Onsager's lower bound for the meitnerium atom

The meitnerium atom has 109 electrons and a fixed nucleus, with H = Σᵢ(−½∇ᵢ² − 109/rᵢ) + W (continuum, nonrelativistic, atomic units), where W sums 1/rᵢⱼ over 5886 pairs. Bound its lowest energy E by replacing W with a one-electron potential.

Bounds are rounded outwards (lower ones down, upper ones up). Gaps and percentages come from the printed numbers.

The Hartree–Fock determinant [Rn] 5f¹⁴ 6d⁹ ²D gives E ≤ −38384. Its repulsion, 14292, is a spherical Hartree energy of 14862 less X = 570 for exchange and self-interaction. Dropping W leaves hydrogenic shells with 2, 8, 18, 32 and 49 electrons, so E ≥ −109²(2/2 + 8/8 + 18/18 + 32/32 + 49/50) ≥ −59168.

Smear each electron into a unit cloud ∝ exp(−|x − xᵢ|²/s²). By Newton's theorem two clouds repel by at most 1/rᵢⱼ, and the 109 clouds minus any screening charge σ have positive Coulomb energy, a square that we drop. If σ is a sum of Gaussians with charges q and radii a,

W ≥ Σᵢu(rᵢ) − D,  u(r) = Σq erf(r/√(a² + s²))/r − 1/(√(2π)s),  D = ΣΣqq′/√(π(a² + a′²)).

The electrons are now independent, so E is at least the sum of the 109 lowest levels of −½∇² − 109/r + u, less D. One Gaussian, with q = 80.4, a = 0.2 and s = 0.051, makes u = 80.4 erf(r/√0.042601)/r − 1/(0.051√(2π)) and D = 80.4²/(0.2√(2π)) ≤ 12894.14. Sturm counts bound the levels from below, per electron: 1s² −5509.66, 2s² −1065.19, 2p⁶ −1061.88, 3s² −282.13, 3p⁶ −275.94, 3d¹⁰ −262.89, 4s² −82.84, 4p⁶ −77.06, 4d¹⁰ −64.57, 4f¹⁴ −43.05, 5s² −42.91, 5p⁶ −40.54, 5d¹⁰ −35.90, 5f¹⁴ −29.19, 6s² −28.63, 6p⁶ −27.48, 6d⁹ −25.24, so E ≥ −27792.24 − 12894.14 ≥ −40687.

Mean radii run from 0.014 to 2.0, so let each electron take, at each r, the allowed s that makes u largest. Each row refits the parameters (the first four rows start from the later ones), and its gap is measured from −38384.

Gaussians in σ | total charge | allowed widths | E ≥ | gap | gap/X | seconds
1 | 80.4 | 0.051 | −40687 | 2303 | 4.04 | 1
6 | 108.22 | 0.04 | −39691 | 1307 | 2.29 | 1
5 | 108.1 | 0.023, 0.09 | −39205 | 821 | 1.44 | 2
6 | 108.3 | 0.018, 0.049, 0.16 | −39071 | 687 | 1.21 | 1
1 | 79.2 | all | −40275 | 1891 | 3.32 | 0.8
2 | 97.7 | all | −39157 | 773 | 1.36 | 1
3 | 104.1 | all | −38974 | 590 | 1.04 | 2
4 | 105.9 | all | −38948 | 564 | 0.989 | 3
5 | 108.4 | all | −38942 | 558 | 0.979 | 5
6 | 108.6 | all | −38940 | 556 | 0.975 | 4

Of the first row's gap, more Gaussians alone remove 43%, free widths alone 18%, and both 76%.

With the single width 0.04, (q, a) = (0.72, 0.035), (3.7, 0.048), (13.3, 0.077), (34.1, 0.19), (38.6, 0.53), (17.8, 1.5) gives D ≤ 14098.74 and, per electron, the lower bounds 1s² −5406.08, 2s² −994.08, 2p⁶ −982.09, 3s² −267.06, 3p⁶ −256.25, 3d¹⁰ −231.79, 4s² −79.23, 4p⁶ −73.31, 4d¹⁰ −60.92, 4f¹⁴ −42.18, 5s² −25.59, 5p⁶ −22.98, 5d¹⁰ −17.94, 6s² −12.08, 5f¹⁴ −11.50, 6p⁶ −11.27, 7s² −10.09, 6d⁷ −10.06, so E ≥ −25592.26 − 14098.74 ≥ −39691.

The last row's (q, a) = (1.5, 0.013), (4.8, 0.034), (13.7, 0.082), (32.6, 0.2), (36.3, 0.52), (19.7, 1.3) gives D ≤ 14744.80 (the unrounded sum of self-energies near 69.0, 270, 913, 2120, 1011, 119 and cross terms near 223, 279, 275, 118, 25.6, 836, 870, 377, 82.0, 2331, 1066, 234, 2397, 551, 576). At a few radii, with one term for each Gaussian and the smeared electron's self-energy last, adding the terms as rounded:

r | best s | u(r) | screened charge 109 − ru
0.01 | 0.0099 | 92 + 149 + 186 + 184 + 79 + 17 − 40 = 667 | 102.3
0.03 | 0.016 | 48 + 119 + 177 + 182 + 79 + 17 − 25 = 597 | 91.1
0.1 | 0.034 | 15.0 + 47.8 + 121.8 + 167.6 + 77.6 + 17.1 − 11.7 = 435.2 | 65.5
0.3 | 0.081 | 5.0 + 16.0 + 45.7 + 103.3 + 70.2 + 16.8 − 4.9 = 252.1 | 33.4
1 | 0.29 | 1.50 + 4.80 + 13.70 + 32.60 + 35.66 + 14.02 − 1.38 = 100.90 | 8.1
3 | 1.1 | 0.50 + 1.60 + 4.57 + 10.87 + 12.09 + 6.48 − 0.36 = 35.75 | 1.8

Its lowest levels, beside those of the bare nucleus:

subshell | electrons | −109²/2n² | level ≥ | running sum
1s | 2 | −5941 | −5288.39 | −10576.78
2s | 2 | −1485 | −956.59 | −12489.96
2p | 6 | −1485 | −933.09 | −18088.50
3s | 2 | −660 | −257.74 | −18603.98
3p | 6 | −660 | −245.30 | −20075.78
3d | 10 | −660 | −221.42 | −22289.98
4s | 2 | −371 | −72.40 | −22434.78
4p | 6 | −371 | −66.19 | −22831.92
4d | 10 | −371 | −54.32 | −23375.12
4f | 14 | −371 | −37.55 | −23900.82
5s | 2 | −238 | −17.62 | −23936.06
5p | 6 | −238 | −14.89 | −24025.40
5d | 10 | −238 | −9.87 | −24124.10
5f | 14 | −238 | −3.42 | −24171.98
6s | 2 | −165 | −2.89 | −24177.76
6p | 6 | −165 | −1.99 | −24189.70
6d | 9 | −165 | −0.59 | −24195.01

So E ≥ −24195.01 − 14744.80 ≥ −38940, and the gap of 556 is 1.4% of the upper bound's size and 3.9% of the repulsion. Deleting each Gaussian in turn, without refitting, costs 77, 377, 1581, 3806, 1606 and 146.

Evaluating each step in the determinant splits the gap (uncertified):

source | first row | last row
smearing | 839 | 241
square: clouds about their spherical mean | 504 | 309
square: that mean minus σ | 802 | 2
the rest: orbital relaxation, mesh and rounding | 158 | 4

The hole energy, u minus the potential of σ, stands in for exchange. Per electron:

orbital | ⟨r⟩ | s there | exchange | hole energy | ratio
1s | 0.014 | 0.011 | −38.6 | −58.4 | 1.5
2s | 0.058 | 0.023 | −16.4 | −28.3 | 1.7
2p | 0.048 | 0.021 | −16.4 | −31.4 | 1.9
3s | 0.14 | 0.043 | −8.69 | −15.6 | 1.8
3p | 0.13 | 0.041 | −8.57 | −16.5 | 1.9
3d | 0.12 | 0.038 | −8.45 | −17.4 | 2.1
4s | 0.29 | 0.078 | −4.78 | −8.76 | 1.8
4p | 0.29 | 0.078 | −4.63 | −8.95 | 1.9
4d | 0.28 | 0.076 | −4.38 | −9.09 | 2.1
4f | 0.26 | 0.071 | −4.03 | −9.20 | 2.3
5s | 0.58 | 0.16 | −2.49 | −4.61 | 1.9
5p | 0.59 | 0.16 | −2.34 | −4.54 | 1.9
5d | 0.63 | 0.17 | −2.04 | −4.27 | 2.1
5f | 0.74 | 0.20 | −1.50 | −3.63 | 2.4
6s | 1.3 | 0.40 | −0.923 | −1.91 | 2.1
6p | 1.4 | 0.43 | −0.790 | −1.72 | 2.2
6d | 2.0 | 0.66 | −0.478 | −1.17 | 2.4

Summed over the determinant's electrons, hole energies overshoot exchange by 40, 114, 151, 153, 70 and 14 in shells n = 1, 2, 3, 4, 5 and 6. The Thomas–Fermi energy −0.768745 × 109^(7/3) = −43629 is provably too low, and with Scott's term 109²/2 it becomes −37689, which is provably too high. The gap is 1716 times the 6d orbital's binding energy, 0.324, far too coarse for ionization energies.